The 3dδ level of LiH³⁺ at R = 10 bohr

An electron in ℝ³ has H = −½Δ − 3/r_A − 1/r_B in atomic units, with A and B fixed 10 apart. In ξ = (r_A+r_B)/10 and η = (r_B−r_A)/10, 3dδ has axial angular momentum m = 2, no node in ξ and no node in η. We enclose the 3dδ eigenvalue E.

Bounds are rounded outwards (lower ones down, upper ones up). Gaps and percentages come from the printed numbers, unless stated otherwise.

At R = 0 the level is the 3d state of charge 4, at −8/9. At large R, 3dδ becomes A's n = 3 parabolic state with n₁ = 0, n₂ = 0, at −1/2. The multipole series −1/2 − 1/R + 4/R³ estimates −0.59600, without proof.

With E = −(1/50)p², 2r_Ar_B(H−E) splits into
X = −∂(ξ²−1)∂ + 4/(ξ²−1) + p²(ξ²−1) − 40ξ on ξ > 1 and Y = −∂(1−η²)∂ + 4/(1−η²) + p²(1−η²) − 20η on |η| < 1.
Let α be X's lowest eigenvalue, and β Y's lowest. Both grow with p, and they cancel at the p of 3dδ. So any p and λ with α ≥ λ ≥ −β prove E ≥ −(1/50)p², and the reverse inequalities prove the reverse.

For a lower bound take p = 5.48 and λ = −15.4, and put ν = 40/2p = 500/137 and x = 10.96(ξ−1). Expand in Laguerre functions, f = x e^(−x/2) Σ cₖLₖ⁽²⁾(x), whose squared norms go as the binomials C(k+2,2). X is the diagonal 21.92(k+3/2) − ν(ν−1) − 40, plus D†D with D = x d/dx + x/2 − 363/137, minus 21.92/(x+21.92). D†D is a sum of squares that link neighbouring k. The last term is −1 plus more squares, since f²x/(x+21.92) is the minimum of (f−d)² + xd²/21.92 over a second series d with coefficients dₖ. Dropping the squares that reach k ≥ 2 can only lower X + 15.4. It leaves a diagonal tail ≥ 41.4 and this form, exact in the proof and rounded here:
−2.390c₀² + 58.59c₁² + (1.650c₀ + 3c₁)² + (c₀ − d₀)² + 3(c₁ − d₁)² + 0.1369(d₀ − d₁)².
Gaussian elimination, here and below on the exact form, gives the pivots 1.14 (d₀), 0.451 (c₀), 3.09 (d₁), 15.4 (c₁). Each negative one counts an eigenvalue under λ, and with no negative pivot, α ≥ −15.4.

On series Σ (2l+1)uₗPₗ⁽²⁾(η) of associated Legendre functions, Y − 15.4 has the form Σ C(l+2,4)[(2l+1)(l²+l−35.4)uₗ² + 20(l+3)(uₗ−uₗ₊₁)² + 30.0304(l+3)(l+4)(uₗ−uₗ₊₂)²/(2l+3)]. Dropping the squares that reach l ≥ 10 leaves a tail ≥ 74.6 and this symmetric 8×8 band matrix:
l | diagonal | to l+1 | to l+2 | pivot
2 | 81.70 | −100 | −128.7 | 81.7
3 | 581.7 | −600 | −700.7 | 459
4 | 3043 | −2100 | −2293 | 1591
5 | 12143 | −5600 | −5821 | 4411
6 | 39112 | −12600 | −12613 | 11789
7 | 107039 | −25200 | −24484 | 41204
8 | 214675 | −46200 | – | 132459
9 | 413026 | – | – | 352759
With no negative pivot, β ≥ 15.4 and E ≥ −(1/50)(5.48)² ≥ −0.6007.

For an upper bound keep every square, but set the coefficients with k ≥ 2 or l ≥ 10 to zero, which can only raise α and β. At p = 5.45, λ = −15.5 and ν = 400/109, X + 15.5 gives
−2.597c₀² + 57.61c₁² + (1.670c₀ + 3c₁)² + 3(0.6697c₁)² + (c₀ − d₀)² + 3(c₁ − d₁)² + 0.1376(d₀ − d₁)² + 0.5505d₁²,
which is about −3.9 at (d₀, c₀, d₁, c₁) = (10, 12, 0, −1), so α < −15.5. Y − 15.5 gives Σ C(l+2,4)[(2l+1)(l²+l−35.5)uₗ² + 20(l+3)(uₗ−uₗ₊₁)² + 29.7025(l+3)(l+4)(uₗ−uₗ₊₂)²/(2l+3)], which is about −13409 at (u₂, u₃, u₄, u₅, u₆, u₇, u₈, u₉) = (100, 53, 23, 9, 3, 1, 0, 0). So β < 15.5 and E < −0.5940.

Keeping N Laguerre and L Legendre terms, and tuning p, gives these bounds on E. The spreads are the distances between the two bounds on α, and on β, at the true p.
N | L | α spread | β spread | lower | upper | gap/(−E) | time
0 | 0 | – | – | −1.83 | none | – | 5 ms
2 | 2 | 0.007 | 33 | −1.55 | −0.48 | 179% | 9 ms
2 | 4 | 0.007 | 12 | −0.934 | −0.577 | 60% | 7 ms
2 | 6 | 0.007 | 1 | −0.614 | −0.595 | 3.2% | 7 ms
2 | 8 | 0.007 | 0.02 | −0.59719 | −0.59681 | 0.064% | 7 ms
3 | 10 | 3×10⁻⁶ | 0.0001 | −0.5968468 | −0.5968448 | 0.00034% | 8 ms
3 | 12 | 3×10⁻⁶ | 4×10⁻⁷ | −0.596845001 | −0.596844951 | 8.4×10⁻⁶% | 8 ms
The first row, with no squares, solves 6p + 20/p − 400/p² = 55. With long cuts but one whole group of squares omitted, the bound is −1.16 without p²(1−η²) (94% too low), −0.705 without 20(1−η) (18% too low), −0.633 without D†D (6.1% too low) and −0.5991 without the differences of the dₖ (0.38% too low). The estimate −0.59600 was 0.14% too high.

Uncertified, the eigenfunctions of X and Y for 3dδ have ⟨ξ⟩ = 1.316, ⟨ξ²⟩ = 1.765, ⟨η⟩ = 0.722 and ⟨η²⟩ = 0.548. So ⟨1/r_A⟩ = (1/5)(1.316 + 0.722)/(1.765 − 0.548) = 0.335, ⟨1/r_B⟩ = (1/5)(1.316 − 0.722)/(1.765 − 0.548) = 0.0976. Their unrounded values give ⟨−½Δ⟩ = 0.506 and, by the virial theorem, dE/dR = 0.0091.

Stretching LiH³⁺ in 3dδ, cuts that reach a gap of 0.01% before rounding give:
R | p | N | L | E
5 | 2.9 | 3 | 7 | [−0.67887, −0.67885]
10 | 5.5 | 3 | 9 | [−0.59687, −0.59684]
15 | 8.0 | 3 | 11 | [−0.56568, −0.56565]
25 | 13 | 2 | 14 | [−0.53981, −0.53976]
40 | 20 | 2 | 18 | [−0.52497, −0.52493]
80 | 40 | 2 | 25 | [−0.51253, −0.51248]